Weighted clusters for the spin-1/2 ring-exchange model on a modulated ruby lattice, J = (0.2, 0.5, 1), K = 1

Spins 1/2 sit on an infinite ruby lattice with a periodic pattern of couplings. Its 2D cell has six sites (A1 to A6), and A5(0,1) is A5 shifted by (0,1) cells. Each cell's twelve bonds form three symmetry classes:
class 1, J₁ = 0.2: A1–A5(0,1), A2–A3(−1,0), A4–A6 (making dimers)
class 2, J₂ = 0.5: A1–A3, A1–A6, A2–A4, A2–A5, A3–A6, A4–A5 (making triangles)
class 3, J₃ = 1: A1–A2, A3–A4(0,1), A5–A6(−1,0) (making dimers)
H = Σ J Sᵢ·Sⱼ + K Σ R counts each bond once, with K = 1 and ħ = 1. Each cell has a term R on the rings A1–A2–A4–A6, A1–A3–A4(0,1)–A5(0,1) and A2–A3(−1,0)–A6(−1,0)–A5. It is the cyclic permutation of the four spins plus its inverse. Bound the ground-state energy per site, e.

Bounds are rounded outwards (lower ones down, upper ones up). Unless stated otherwise, gaps and percentages come from the printed numbers.

Let c₁, c₂, c₃ be the means of ⟨S·S⟩ over each class and r that of ⟨R⟩ over the rings. Then e = 0.1 c₁ + 0.5 c₂ + 0.5 c₃ + 0.5 r. One bond has S·S = −3/4, 1/4 at total spin 0, 1, with levels −0.15, 0.05 in class 1; −0.375, 0.125 in class 2; −0.75, 0.25 in class 3. R lies between −2 and 2. Term by term, e ≥ −(1/2) × 0.15 − 0.375 − (1/2) × 0.75 − (1/2) × 2 = −1.8250.

Any state bounds e from above. These repeat a unit along the given cell vectors, perhaps with commuting or disjoint gates on top, so that interval arithmetic can evaluate them on the infinite lattice.
optimized unit | repeated by | e ≤
twelve unentangled spins | (1,0) (1,−2) | −0.2711
one 16-site and one 2-site cluster | (1,1) (1,−2) | −0.7136
one 16-site and one 2-site cluster joined by three 4-site gates | (1,1) (1,−2) | −0.7618

For Anderson's cluster bound, spread one cell's total couplings, 0.6 for c₁, 3 for c₂, 3 for c₃ and 3 for r, over the matching terms in a cluster, to make an operator W. Averaged over its symmetry copies, ⟨W⟩ = 6e in the ground state, so e ≥ λ/6 for its lowest eigenvalue λ. The weights can be tuned, and other terms added with weights that cancel over equivalent places, since neither changes that average. These are five of 46 clusters tried with tuned weights, each the best trade-off of bound and simplicity in its size range, except IV, picked as a weaker contrast:
I, a class-2 bond with three of its five neighbours and one further site: A1, A3, A6, A4(0,1), A5(0,1), A5(1,0)
II, A1 with its four neighbours and three further sites: A1, A6, A3, A5(0,1), A2, A4, A4(0,1), A5(1,0)
III, a class-2 bond with its five neighbours and four further sites: A1, A3, A6, A4(0,1), A5(0,1), A2, A2(1,0), A4, A5(1,0), A4(1,0), A6(−1,1)
IV, a class-1 bond with its six neighbours and four further sites: A1, A5(0,1), A3, A4(0,1), A6, A2(0,1), A2, A6(−1,1), A4, A3(−1,1), A1(0,1), A5(1,0)
V, A1 with its four neighbours and eight further sites: A1, A6, A3, A5(0,1), A2, A4, A4(0,1), A2(0,1), A5, A5(1,0), A2(1,0), A3(−1,0), A6(−1,0)

The table has certified lower bounds on e, with the number of free weights in brackets. The gap is from a row's best bound to the best trial state's energy, relative to 0.8868, that state's depth below the infinite-temperature energy 0.125.
cluster | sites | bonds by class | equal weights | tuned weights | added pair terms | added four-site terms | gap | seconds
I | 6 | 1+4+2 | −1.3530 | −1.2796 (4) | −1.2384 (7) | −1.2313 (10) | 53% | <0.1
II | 8 | 2+5+3 | −1.1341 | −1.0274 (8) | −1.0032 (19) | −0.9652 (109) | 23% | 0.5
III | 11 | 3+8+4 | −1.0245 | −0.9588 (14) | −0.9538 (37) | not run | 22% | 1
IV | 12 | 3+8+5 | −1.1096 | −1.0184 (7) | −0.9800 (17) | not run | 25% | 0.8
V | 13 | 4+11+4 | −1.0236 | −0.9354 (19) | −0.9274 (56) | not run | 19% | 9
On V, tuned weights close 34% of the gap from −1.0236 and added pair terms 3.1%. The 11 sites of III beat the 12 of IV by 0.0262.

Number the sites of III from 1 to 11. Each row's terms share its weight evenly.
for | terms | equal weight | mean in a ground state of that W | tuned weight
c₁ | 1–5 | 0.2 | −0.015 | 0.13
c₁ | 2–7 | 0.2 | −0.055 | 0.25
c₁ | 3–8 | 0.2 | −0.062 | 0.22
c₂ | 1–2 | 0.375 | −0.057 | 0.95
c₂ | 1–3 | 0.375 | −0.048 | 1.03
c₂ | 2–3 | 0.375 | −0.057 | 1.01
c₂ | 4–5 | 0.375 | −0.325 | −0.21
c₂ | 6–8 | 0.375 | −0.443 | −0.22
c₂ | 7–9 | 0.375 | −0.411 | −0.06
c₂ | 7–10 | 0.375 | −0.374 | 0.05
c₂ | 9–10 | 0.375 | 0.064 | 0.45
c₃ | 1–6 | 0.75 | −0.367 | 0.8
c₃ | 2–4 | 0.75 | −0.437 | 0.78
c₃ | 3–9 | 0.75 | −0.380 | 1.28
c₃ | 5–11 | 0.75 | −0.487 | 0.14
r | 1–2–4–5 | 1 | −1.343 | 0.97
r | 1–6–8–3 | 1 | −1.474 | 1.03
r | 7–2–3–9 | 1 | −1.430 | 1
Equal weights let c₂ be −0.443 on 6–8 but 0.064 on the equivalent 9–10. Tuning gives these two terms the weights −0.22 and 0.45, and both means become −0.166 in a mixture of the tuned W's lowest states. For total Sᶻ = 1/2, 3/2, 5/2, 7/2, 9/2, W's lowest levels are −5.7535, −5.7518, −5.6390, −4.5799, −0.3644, and no other sector goes below the least of them. With these rounded weights, interval Cholesky factorization proves W ≥ −5.7535, so e ≥ −0.9590. The table's −0.9588 comes from a separate certificate, with the weights tuned to seven decimals.

That optimum still tells apart operators that the lattice makes equivalent. Added terms equalize the sets (a), (b) and (c) in turn, each the best of up to four tried, using nine of the 23 further free weights.
set | added terms | mean just before its turn | weight
(a) | S·S on 1–9 | 0.010 | 0.06
(a) | S·S on 2–6 | 0.006 | −0.12
(a) | S·S on 3–4 | 0.009 | −0.13
(a) | S·S on 3–10 | 0.040 | 0.41
(a) | S·S on 4–11 | −0.028 | −0.22
(b) | S·S on 1–7 | −0.025 | 0.06
(b) | S·S on 2–8 | −0.020 | 0.07
(b) | S·S on 2–10 | −0.075 | −0.3
(b) | S·S on 3–5 | −0.031 | 0.17
(c) | S·S on 5–7 | 0.081 | 0.03
(c) | S·S on 5–8 | 0.052 | −0.15
(c) | S·S on 7–8 | 0.096 | 0.12
The 18 earlier weights are now 0.17, 0.18, 0.25, 0.79, 1.09, 0.87, −0.28, −0.19, −0.04, 0.06, 0.7, 0.79, 0.62, 1.42, 0.17, 0.99, 1.02, 0.99. With this rounding, W ≥ −5.7333, so e ≥ −0.9556, a gain of 0.0034. With unrounded weights, the three steps bring 47.6%, 37.7% and 14.7% of the gain. The table's −0.9538 comes from a separate certificate, with all 37 free weights tuned to seven decimals.

The best lower bound is the table's entry for V with added pair terms, whose certificate isn't printed. So −0.9274 ≤ e ≤ −0.7618, which is 0.4907 to 0.6563 below the unentangled state's −0.2711. Diagonalizing 18 sites with periods (1,1) (1,−2) gives an uncertified −0.8496.
uncertified mean | optimum of cluster V | best trial state | difference × coefficient in e
c₁ | −0.0215 | 0.0286 | 0.0050
c₂ | −0.1606 | −0.0990 | 0.0308
c₃ | −0.4496 | −0.5387 | −0.0446
r | −1.2403 | −0.8918 | 0.1743
The last column adds up to 0.1655, which differs from cluster V's gap of 0.1656 owing to rounding.

Retuning cluster V, without added terms, at other values of K gives these bounds, beside its uncertified means:
K | e ≥ | c₁ | c₂ | c₃ | r
0.25 | −0.4965 | 0.04 | −0.13 | −0.63 | −1.00
0.5 | −0.6328 | 0.03 | −0.15 | −0.55 | −1.15
0.75 | −0.7814 | 0.005 | −0.16 | −0.49 | −1.21
1.25 | −1.0925 | −0.04 | −0.17 | −0.42 | −1.27
1.5 | −1.2515 | −0.06 | −0.17 | −0.40 | −1.28
2 | −1.5731 | −0.09 | −0.18 | −0.37 | −1.29
Used as a trial state at another K, the original ground state has energy e + (0.5 r)(K − 1), which can't be below that row's bound. Since e ≤ −0.7618, K = 2 gives r ≥ (−1.5731 + 0.7618)/0.5 ≥ −1.623 and K = 0.25 gives r ≤ (−0.4965 + 0.7618)/(−0.375) ≤ −0.707.